A moment hierarchy for Fe₉ as a triangular cupola

All 9 sites are Fe³⁺ (s = 5/2). H = Σ J Sᵢ·Sⱼ over 15 bonds (model values, cm⁻¹):
J = 40 on 1–2, 3–4, 5–6, 7–8, 7–9, 8–9
J = 10 on 1–6, 1–7, 2–3, 2–7, 3–8, 4–5, 4–8, 5–9, 6–9
It has 1.0×10⁷ states and 6 site symmetries. Enclose its ground-state energy E₀.

Bounds, including those in the coupled state's steps, are rounded outwards (lower ones down, upper ones up). Gaps and percentages come from the printed bounds.

Luttinger–Tisza. As a matrix, J + diag(μ) ⪰ 0 for μ = 50 on {1…6} and 42.5 on {7,8,9}. Then H + ½Σ μSᵢ² is a sum of squares, and E₀ ≥ −½Σ μ s(s+1) = −½(6×50×8.75 + 3×42.5×8.75) ≥ −1870.4. With s² instead, unentangled states have ⟨H⟩ ≥ −1336.0.

Or split H into solvable pieces and their symmetry images, and add up the minima. S(A) sums the spins on the sites A:
  5 S₁·S(2,6) ≥ −5×(5/2)×(5 + 1) = −75; likewise S₂·S(1,3), S₃·S(2,4), S₄·S(3,5), S₅·S(4,6) and S₆·S(1,5)
  5 S(1,2,7)² ≥ 5×(1/2)×(3/2) = 3.75; likewise S(3,4,8)² and S(5,6,9)²
  20 S(7,8,9)² ≥ 20×(1/2)×(3/2) = 15
  20 S₁·S₂ ≥ −20×(5/2)×(5/2 + 1) = −175; likewise S₃·S₄ and S₅·S₆
Pairs in several pieces get their full J: 20 + 10 + 2×5 = 40 on 1–2; 2×5 = 10 on 1–6 (and pairs equivalent by symmetry). Subtract the squares' s(s+1) terms, 105×8.75 = 918.75. So E₀ ≥ −6×75 + 3×3.75 + 15 − 3×175 − 918.75 = −1867.5. Luttinger–Tisza's optimum would make 20 S(7,8,9)² ≈ 0, below its minimum.

From above, couple spins of sizes a and b to c (a ⊗ b → c), step by step. In a coupled state Sᵢ acts as gᵢS(A) (projection theorem), with g = 1 at first. Joining A to B adds the energy K times the product S(A)·S(B), where K = Σ J gᵢgⱼ over the bonds between them:
  S₇ with S₈, 5/2 ⊗ 5/2 → 2: product (6 − 8.75 − 8.75)/2 = −5.75, K = 40, energy −230; g scales by 1/2 and 1/2.
  S(7,8) with S₉, 2 ⊗ 5/2 → 1/2: product (0.75 − 6 − 8.75)/2 = −7, K = 2×40×(1/2) = 40, energy −280; g scales by (6 − 7)/0.75 = −4/3 and 7/3.
  S₅ with S(7,8,9), 5/2 ⊗ 1/2 → 3: product (12 − 8.75 − 0.75)/2 = 1.25, K = 10×(7/3) = 70/3, energy 175/6; g scales by (8.75 + 1.25)/12 = 5/6 and 1/6.
  S(5,7,8,9) with S₆, 3 ⊗ 5/2 → 1/2: product (0.75 − 12 − 8.75)/2 = −10, K = 40×(5/6) + 10×(7/18) = 335/9, energy −3350/9; g scales by (12 − 10)/0.75 = 8/3 and −5/3.
  S₃ with S(5…9), 5/2 ⊗ 1/2 → 3: product (12 − 8.75 − 0.75)/2 = 1.25, K = 10×(−8/27) = −80/27, energy −100/27; g scales by (8.75 + 1.25)/12 = 5/6 and 1/6.
  S(3,5…9) with S₄, 3 ⊗ 5/2 → 1/2: product (0.75 − 12 − 8.75)/2 = −10, K = 40×(5/6) + 10×(10/27) + 10×(−4/81) = 2960/81, energy −29600/81; g scales by (12 − 10)/0.75 = 8/3 and −5/3.
  S₁ with S(3…9), 5/2 ⊗ 1/2 → 3: product (12 − 8.75 − 0.75)/2 = 1.25, K = 10×(−20/27) + 10×(−32/243) = −2120/243, energy −2650/243; g scales by (8.75 + 1.25)/12 = 5/6 and 1/6.
  S(1,3…9) with S₂, 3 ⊗ 5/2 → 1/2: product (0.75 − 12 − 8.75)/2 = −10, K = 40×(5/6) + 10×(10/27) + 10×(−16/729) = 26840/729, energy < −368.17.
So E₀ ≤ −230 − 280 + 175/6 − 3350/9 − 100/27 − 29600/81 − 2650/243 − 368.17 < −1601.2, with S = 1/2.

Matrix-product states of spin 1/2 keeping 10, 30 and 100 multiplets (2 s) certify E₀ ≤ −1671.3, −1673.2 and −1673.2. From below, minimize ⟨H⟩ over moments that obey ⟨O†O⟩ ≥ 0 for O in a growing span of operators, and two commutator conditions that any ground state meets. Quadratics are Sᵢ·Sⱼ, Sᵢ×Sⱼ and the symmetric traceless tensors SᵢᵃSⱼᵇ (also with i = j). Gaps are relative to the best trial energy, −1673.2:
  the identity and the 9 spins, which is Luttinger–Tisza with the best μ (8 moments, <0.1 s): E₀ ≥ −1870.4, gap 12%
  + quadratics on the 15 bonds (81 moments, <0.1 s): E₀ ≥ −1708.5, gap 2.1%
  + quadratics on 33 pairs within distance 2 (132 moments, 0.1 s): E₀ ≥ −1701.6, gap 1.7%
  + quadratics on all 36 pairs (132 moments, 0.2 s): E₀ ≥ −1701.4, gap 1.7%
  + ⟨[H, Sᵢ·Sⱼ×Sₖ]⟩ = 0 (132 moments, 0.1 s): E₀ ≥ −1701.2, gap 1.7%
  + ⟨[O†, [H, O]]⟩ ≥ 0 (132 moments, 0.5 s): E₀ ≥ −1696.0, gap 1.4%
  + Sᵢ(Sⱼ·Sₖ) and Sᵢ·Sⱼ×Sₖ on connected sites (779 moments, 2 s): E₀ ≥ −1689.4, gap 0.97%
So −187.72 ≤ E₀/9 ≤ −185.91. Entanglement gains at least −1336 + 1673.2 = 337.2 cm⁻¹, and the enclosure's width, 16.2, is 4.8% of that.

The quadratics gain 169 in reaching −1701.4. That bound falls to −1711.5 (6% of the gain lost) without Sᵢ·Sⱼ, falls to −1827.0 (74% of the gain lost) without Sᵢ×Sⱼ and falls to −1701.9 (under 1% of the gain lost) without the tensors.

Uncertified mean ⟨Sᵢ·Sⱼ⟩ in the last relaxation (trial state in brackets):
  distance 1: −8.10 (−8.09) on 3 pairs like 1–2, −5.66 (−5.68) on 3 pairs like 1–6, −0.45 (−0.41) on 6 pairs like 1–7, −4.34 (−4.23) on 3 pairs like 7–8
  distance 2: 5.01 (5.03) on 6 pairs like 1–3, −0.02 (−0.02) on 6 pairs like 1–8, 0.43 (0.41) on 6 pairs like 1–9
  distance 3: −4.99 (−5.02) on 3 pairs like 1–4
The pieces' gap of 12% arises as the trial state's unrounded correlations give 5 S₁·S(2,6) ≈ −68.8 against −75, 5 S(1,2,7)² ≈ 42 against 3.75, 20 S(7,8,9)² ≈ 17.6 against 15 and 20 S₁·S₂ ≈ −162 against −175.

With ⟨H⟩ at most the trial energy, quadratics and commutators certify that in any ground state ⟨Sᵢ·Sⱼ⟩, averaged over the 6 pairs like 1–7, is in [−1.22, −0.03], out of [−8.75, 6.25]. Likewise S(S+1) ≤ 3.7, so the total spin is 1/2.